The transverse-field Ising model on a ring of 14, at Γ = 1

With Pauli matrices on 14 sites, H = C − Γ Σ Xᵢ and C = Σ J ZᵢZⱼ over 14 bonds:
J = 1 on 1–2, 1–14, 2–3, 3–4, 4–5, 5–6, 6–7, 7–8, 8–9, 9–10, 10–11, 11–12, 12–13, 13–14
Bound the lowest energy E₀.

Bounds are rounded outwards (lower ones down, upper ones up), and the values g(b) are rounded down before they are summed. Errors come from the printed bounds.

C is least, −14, in 2 configurations, such as {1,3,5,7,9,11,13} down. So −14 − 14×1 = −28 ≤ E₀ ≤ −14. Give each site half of its bonds' energy, of size at most ½Σ|J|. Xᵢ anticommutes with that, so E₀ ≥ −14×√(1² + 1²) ≥ −19.799.

No off-diagonal element is positive, so E₀ ≥ min Hψ/ψ over configurations, for any ψ > 0 (Barta). Take ψ = r^(C/2) with r = 0.644. If flipping site i raises C by 2bᵢ, then Hψ/ψ = Σ g(bᵢ) with g(b) = −b/2 − 0.644ᵇ, which is at least −1.415 at b = 2, −1 at 0, −1.412 at −2. The worst configuration at each value of C:
C | configurations | down spins of the worst | Hψ/ψ
−14 | 2 | {1,3,5,7,9,11,13} | 14g(2) ≥ −19.81
−10 | 182 | {1,3,5,7,9,11} | 11g(2) + 2g(0) + g(−2) ≥ −18.977
−6 | 2002 | {1,3,5,7,9} | 9g(2) + 2g(0) + 3g(−2) ≥ −18.971
−2 | 6006 | {1,3,5,7} | 7g(2) + 2g(0) + 5g(−2) ≥ −18.965
2 | 6006 | {1,3,5} | 5g(2) + 2g(0) + 7g(−2) ≥ −18.959
6 | 2002 | {1,3} | 3g(2) + 2g(0) + 9g(−2) ≥ −18.953
10 | 182 | {1} | g(2) + 2g(0) + 11g(−2) ≥ −18.947
14 | 2 | {} | 14g(−2) ≥ −19.768
So Barta's bound is E₀ ≥ −19.81.

The eigenvector certifies −17.86281 ≤ E₀ ≤ −17.86280. It has mean X ≈ 0.64, and weight ≈ 0.22 on the 2 minima of C. Optimized Barta and Rayleigh bounds, with sizes counted after symmetry, and errors from that upper end relative to the 3.8628 that it gains below −14:
  log ψ ∝ C (1 parameter): −19.799 (50%) and −17.500 (9.4%)
  + ZᵢZⱼ at distance 2 (2 parameters): −18.589 (19%) and −17.722 (3.6%)
  + all ZᵢZⱼ (7 parameters): −18.187 (8.4%) and −17.837 (0.67%)
Minimizing ⟨H⟩ subject only to ⟨O†O⟩ ≥ 0 needs no enumeration. It gives −18.340 (12%; 22 moments) with O spanned by 1 and single Paulis, −18.340 (12%; 34 moments) with bond ZZ too and −17.962 (2.6%; 149 moments, 0.2 s) with all bond strings.

The two simple lower bounds at other fields, each retuned:
Γ | anticommutation ≥ | r | Barta ≥ | E₀ ≤
0.25 | −14.44 | 0.351 | −14.44 | −14.21
3 | −44.28 | 0.849 | −44.28 | −43.17
10 | −140.70 | 0.9513 | −140.71 | −140.35